Ground-state conditions on ⟨X⟩ for the transverse-field Ising ferromagnet on the J₁–J₂ square lattice, J = (−1, −0.8), h = 3

Spins 1/2 with Pauli matrices X, Y, Z sit on the infinite J₁–J₂ square lattice. Its 2D cell has one site (A), and A(1,0) is A shifted by (1,0) cells. Each cell's four bonds form two symmetry classes:
class 1, J₁ = −1: A–A(1,0), A–A(0,1) (first neighbours, making a connected net)
class 2, J₂ = −0.8: A–A(1,1), A–A(1,−1) (second neighbours, making separate nets)
H = Σ J ZᵢZⱼ − h Σ Xᵢ counts each bond once, with h = 3. Bound x, the mean of ⟨X⟩ over the sites, from both sides, for every periodic state that has the least energy per site, e.

Bounds and ranges are rounded outwards (lower ends down, upper ends up). Widths and percentages come from the printed numbers.

Let z₁, z₂ be the means of ⟨ZZ⟩ over each class and x that of ⟨X⟩ over the sites. Then e = −2z₁ − 1.6 z₂ − 3x. A ground state is stationary, ⟨[H, O]⟩ = 0 for any local O. It is also stable, ⟨P†[H, P]⟩ ≥ 0, as no local operator P can lower its energy (Bratteli–Kishimoto–Robinson). Both conditions are linear in the state, so they survive averaging over symmetries.

Call A site 0 and its neighbours A(1,0), A(−1,0), A(0,1), A(0,−1), A(1,1), A(1,−1), A(−1,1), A(−1,−1) sites 1 to 8. Then
  [H, Z₀]/2i = 3Y₀
  [H, Y₀]/2i = −3Z₀ + X₀Z₁ + X₀Z₂ + X₀Z₃ + X₀Z₄ + 0.8 X₀Z₅ + 0.8 X₀Z₆ + 0.8 X₀Z₇ + 0.8 X₀Z₈
For P = aZ₀ + ibY₀, stability reads a²(3x) + 2ab(3) + b²(3x + 4z₁ + 3.2 z₂) ≥ 0 for all real a and b. So x > 0 and, since |⟨ZZ⟩| ≤ 1, the determinant gives 3x² + 7.2 x ≥ 3. That alone proves x ≥ 0.362.
Stationarity of Y₀Z₁, with equivalent strings merged, is
  x + 3⟨Y₀Y₁⟩ − 3z₁ + ⟨X₀Z₁Z₂⟩ + 2⟨X₀Z₁Z₃⟩ + 1.6 ⟨X₀Z₁Z₅⟩ + 1.6 ⟨X₀Z₁Z₇⟩ = 0.

Any state bounds e from above. These repeat a unit along the given cell vectors, perhaps with commuting or disjoint gates on top, so that interval arithmetic can evaluate them on the infinite lattice.
optimized unit | repeated by | e ≤
one unentangled spin | (1,0) (0,1) | −4.225 + 10⁻⁶
one spin with 4 commuting gates exp(−iθSᶻSᶻ), one a bond, in local axes | (1,0) (0,1) | −4.2291
one 16-site cluster | (4,0) (0,4) | −4.2278
one 16-site cluster joined by three 4-site gates | (4,0) (0,4) | −4.2288

The matrix ⟨P†Q⟩ over any list of operators is positive semidefinite in every state. A ground state averaged over symmetries keeps its energy, so entries can be equated under translations and 8 point operations, and many vanish or coincide by spin symmetries and time reversal. Optimizing over the remaining entries, or moments, is a semidefinite program, whose dual certificate is verified in interval arithmetic. The list is centred on A, with 1 included, and reach is the sum of an operator's sites' distances from the centre, in bonds. This positivity uses X, Y, Z to reach 2 (75); H's own bond strings to reach 2 (20); other Pauli strings on bonds to reach 1 (64); products of spins two steps apart to reach 2 (288). Stability uses X, Y, Z to reach 2 (75); bond strings to reach 1 (72). The equations come from those short products O of two listed operators whose commutator needs no new moment. Each row minimizes and maximizes x, and also e where no trial energy is assumed.
row | constraints | moments | equations | x | width, of the possible 2 | e | seconds for x
1 | positivity, and e at most the unentangled state's | 1070 | 0 | 0.377 to 0.479 | 5.1% | ≥ −4.2334 | 8
2 | positivity, and e at most the best trial state's | 1070 | 0 | 0.392 to 0.465 | 3.7% | ≥ −4.2334 | 8
3 | positivity and stationarity, with no trial state | 1070 | 23 | −0.955 to 0.872 | 91% | −4.2328 to 3.2080 | 6
4 | row 3, and stability for P on one site | 1070 | 23 | 0.416 to 0.872 | 23% | −4.2328 to −3.0322 | 7
5 | row 3, and stability for sums of one-site operators | 1122 | 32 | 0.417 to 0.821 | 20% | −4.2328 to −3.2122 | 8
6 | row 5, with bond strings in those sums | 1488 | 95 | 0.422 to 0.811 | 19% | −4.2322 to −3.3832 | 11
7 | row 6 without stationarity | 1488 | 0 | 0.422 to 0.824 | 20% | −4.2326 to −3.3439 | 13
8 | row 6, and e at most the best trial state's | 1488 | 95 | 0.422 to 0.432 | 0.50% | ≥ −4.2322 | 12
9 | row 8 with longer lists | 3594 | 195 | 0.422 to 0.428 | 0.30% | ≥ −4.2309 | 84

Row 9 takes X, Y, Z to reach 4 (243); H's own bond strings to reach 4 (72); other Pauli strings on bonds to reach 2 (160) for positivity and X, Y, Z to reach 3 (147) for stability. The trial energy alone (row 2) leaves a window of 0.073, stability and stationarity alone (row 6) leave 0.389, and together (row 8) they leave 0.01. With no wavefunction at all, the conditions prove e ≤ −3.3832, which is weaker than even the unentangled state.

The rows' certificates aren't printed. Row 9 gives the best lower bound on e, and a trial state the best upper one. So −4.2309 ≤ e ≤ −4.2291. Quantum Monte Carlo on 900 sites at temperature 1/10 gives an uncertified −4.2286 ± 0.0010, which is 0.0005 above the upper bound, but within its error of it.
The result is 0.422 ≤ x ≤ 0.428, from row 9. The unentangled state has 0.417, which is ruled out, and the best trial state has 0.422. Row 8 also bounds other symmetry-averaged means:
mean | proved range
z₁ | 0.815 to 0.824
z₂ | 0.814 to 0.823
ZZ on A–A(2,0) (2 steps apart) | 0.811 to 0.821
ZZ on A–A(2,1) (2 steps apart) | 0.811 to 0.821
ZZ on A–A(3,0) (3 steps apart) | 0.808 to 0.822
ZZ on A–A(3,1) (3 steps apart) | 0.808 to 0.822

At other fields, row 6 needs no trial state to give:
h | x | e | width of e's range, relative to its lower end
1 | 0.139 to 0.641 | −3.6696 to −1.4909 | 59%
2 | 0.279 to 0.731 | −3.8792 to −2.4703 | 36%
4 | 0.570 to 0.877 | −4.7358 to −4.2994 | 9.2%
5 | 0.724 to 0.925 | −5.3992 to −5.2336 | 3.1%
7 | 0.957 to 0.970 | −7.1623 to −7.1538 | 0.12%